Masses 1, 5, 5 and 10 with charges 2, 2, 3 and 1 in a 2D trap, at coupling 0.2

In the 2D continuum (ħ = 1), with no exchange symmetry imposed,
H = p₁²/2 + p₂²/10 + p₃²/10 + p₄²/20 + r₁² + r₂² + 3r₃²/2 + r₄²/2 + 0.8/r₁₂ + 1.2/r₁₃ + 0.4/r₁₄ + 1.2/r₂₃ + 0.4/r₂₄ + 0.6/r₃₄.
Bound the lowest energy E.

Final and intermediate bounds are rounded outwards (lower ones down, upper ones up), with their coefficients rounded in the safe direction. The gap comes from the printed bounds.

1. No repulsion. Dropping the positive repulsion leaves independent oscillators, so E ≥ (√2 + √10/5 + √15/5 + √10/10) ≥ 3.137.

2. Tangents. By convexity in r², g/r ≥ 3g/(2d) − gr²/(2d³):
d = 1.4: 0.8/r₁₂ ≥ 0.8571 − 0.292r₁₂²/2
d = 1.3: 1.2/r₁₃ ≥ 1.3846 − 0.547r₁₃²/2
d = 1.4: 0.4/r₁₄ ≥ 0.4285 − 0.146r₁₄²/2
d = 1.2: 1.2/r₂₃ ≥ 1.5 − 0.695r₂₃²/2
d = 1.2: 0.4/r₂₄ ≥ 0.5 − 0.232r₂₄²/2
d = 1.2: 0.6/r₃₄ ≥ 0.75 − 0.348r₃₄²/2
The potential is then at least 5.4202 + Σ Kᵢⱼrᵢ·rⱼ/2, with K = [1.015, 0.292, 0.547, 0.146; 0.292, 0.781, 0.695, 0.232; 0.547, 0.695, 1.41, 0.348; 0.146, 0.232, 0.348, 0.274].

3. A sum of squares. For symmetric B and the mass matrix M, Σ ‖(∇ⱼ + (Br)ⱼ)ψ‖²/(2mⱼ) ≥ 0 says that the kinetic energy plus r·BM⁻¹Br/2 is at least Σ Bᵢᵢ/mᵢ. B = [0.98, 0.18, 0.35, 0.09; 0.18, 1.75, 0.75, 0.31; 0.35, 0.75, 2.39, 0.44; 0.09, 0.31, 0.44, 1.4] leaves
K − BM⁻¹B = [0.02281, −0.00269, 0.00574, 0.00324; −0.00269, 0.01399, −0.00264, −0.0021; 0.00574, −0.00264, 0.01322, −0.00192; 0.00324, −0.0021, −0.00192, 0.01196],
which is diagonally dominant, hence nonnegative. Dropping it, E ≥ 5.4202 + (0.98 + 1.75/5 + 2.39/5 + 1.4/10) ≥ 7.368.

4. A Gaussian trial state. In exp(−r·Cr/20), ⟨pᵢ²⟩ = Cᵢᵢ/10, and each Cartesian component has the covariance 5C⁻¹. A component of rᵢⱼ has the variance σ² = 5(C⁻¹ᵢᵢ + C⁻¹ⱼⱼ − 2C⁻¹ᵢⱼ), and ⟨1/rᵢⱼ⟩ = √(π/2)/σ. Take C = [9, 3, 4, 1; 3, 15, 8, 3; 4, 8, 22, 5; 1, 3, 5, 11], whose leading minors are 9, 126, 2148, 20938, with C⁻¹ = [2593, −333, −354, 16; −333, 1795, −544, −212; −354, −544, 1308, −414; 16, −212, −414, 2148]/20938.
Kinetic energy: 0.05(9 + 15/5 + 22/5 + 11/10) = 0.875
Trap: 5(2·2593 + 2·1795 + 3·1308 + 2148)/20938 ≤ 3.5458
Repulsion: √(2093.8π)·(0.8/√5054 + 1.2/√4609 + 0.4/√4709 + 1.2/√4191 + 0.4/√4367 + 0.6/√4284) ≤ 5.5568
So E ≤ 0.875 + 3.5458 + 5.5568 ≤ 9.978.

Result: 7.368 ≤ E ≤ 9.978. The gap is 38.2% of the trial energy's rise above step 1, 6.841.